Ground state of 7 logarithmic charges on the real line beside 1 fixed charge

7 classical unit charges move on the real line, with the pair energy −ln|x − x′|. Each also has the energy U(x) = x²/2 − (3/2)x − 5 ln|x|, from a displaced harmonic trap and a charge 5 fixed at 0. Find the lowest energy E₀, and how many charges lie on each side of 0.

Bounds, including the cost of any other n, are rounded outwards (lower ones down, upper ones up). Gaps come from the printed bounds.

With the order fixed, and the number n of charges left of 0, every term is convex, so the energy lies above its tangent plane and a stationary point is that sector's minimum. Following Stieltjes, let y = Π(x − x_i). The force on x_i from the other mobile charges is y″/(2y′), and must equal U′ = x − 3/2 − 5/x. So xy″ + (−2x² + 3x + 10)y′ vanishes at all 7 zeros of y, and is a multiple of y. The leading power fixes the factor as −14x + λ, with λ still free.

Moving −14xy to the left leaves a tridiagonal eigenvalue problem for λ:
1 ↦ 14x
x ↦ 12x² + 3x + 10
x² ↦ 10x³ + 6x² + 22x
x³ ↦ 8x⁴ + 9x³ + 36x²
x⁴ ↦ 6x⁵ + 12x⁴ + 52x³
x⁵ ↦ 4x⁶ + 15x⁵ + 70x⁴
x⁶ ↦ 2x⁷ + 18x⁶ + 90x⁵
x⁷ ↦ 21x⁷ + 112x⁶
The leading minors of λ minus this matrix, by the three-term recursion, are
λ
λ² − 3λ − 140
λ³ − 9λ² − 386λ + 840
λ⁴ − 18λ³ − 665λ² + 5394λ + 42840
λ⁵ − 30λ⁴ − 865λ³ + 17118λ² + 138688λ − 863520
λ⁶ − 45λ⁵ − 835λ⁴ + 37653λ³ + 161218λ² − 5209320λ − 5040000
λ⁷ − 63λ⁶ − 385λ⁵ + 63483λ⁴ − 205136λ³ − 14273724λ² + 38800080λ + 401587200
λ⁸ − 84λ⁷ + 714λ⁶ + 81648λ⁵ − 1351239λ⁴ − 18400140λ³ + 302435452λ² + 753673200λ − 7304371200

The last has 8 real roots. Each gives a y with a different n, as isolating its zeros in interval arithmetic shows, so every sector is covered. Σx and E use the unrounded zeros.
λ | Σx | zeros | n | E, at least
−25.724 | 23.362 | 1.361, 2, 2.625, 3.263, 3.933, 4.662, 5.518 | 0 | −37.3351
−15.789 | 18.394 | −2.071, 1.619, 2.322, 3.006, 3.709, 4.464, 5.345 | 1 | −39.867410
−5.778 | 13.389 | −2.487, −1.585, 1.923, 2.695, 3.449, 4.241, 5.152 | 2 | −38.9132
4.434 | 8.283 | −2.797, −1.973, −1.263, 2.276, 3.129, 3.978, 4.931 | 3 | −34.6114
14.95 | 3.025 | −3.056, −2.274, −1.622, −1.029, 2.689, 3.65, 4.667 | 4 | −26.9686
25.841 | −2.421 | −3.287, −2.531, −1.909, −1.36, −0.855, 3.188, 4.333 | 5 | −15.9063
37.154 | −8.077 | −3.497, −2.762, −2.16, −1.632, −1.157, −0.721, 3.852 | 6 | −1.2679
48.911 | −13.956 | −3.693, −2.974, −2.387, −1.874, −1.414, −0.997, −0.617 | 7 | 17.2144
Each sector attains its E, so −39.867410 ≤ E₀ ≤ −39.867409, with n = 1. Any other n costs at least 0.95 more. For n = 1, y ≈ x⁷ − 18.39x⁶ + 127.4x⁵ − 377.7x⁴ + 197.5x³ + 1475x² − 3270x + 2071.

Cluster bounds, for comparison. Averaging over all subsets of m charges, E is 42/(m(m − 1)) times the mean energy of a subset in the weaker field tU, with t = (m − 1)/6. The same equation gives a subset's minimum. The last column is the gap per pair, relative to the unit coupling.
m | t | best positions | minimum | factor | lower bound | gap
2 | 1/6 | 1.932, 4.716 | −2.36271 | 21 | −49.617 | 46%
3 | 1/3 | −2.046, 2.577, 4.562 | −6.67875 | 7 | −46.752 | 33%
4 | 1/2 | −2.059, 2.117, 3.445, 4.901 | −12.65547 | 7/2 | −44.295 | 21%
5 | 2/3 | −2.065, 1.874, 2.889, 3.927, 5.104 | −20.20437 | 21/10 | −42.430 | 12%
6 | 5/6 | −2.068, 1.723, 2.551, 3.372, 4.24, 5.243 | −29.28333 | 7/5 | −40.997 | 5.4%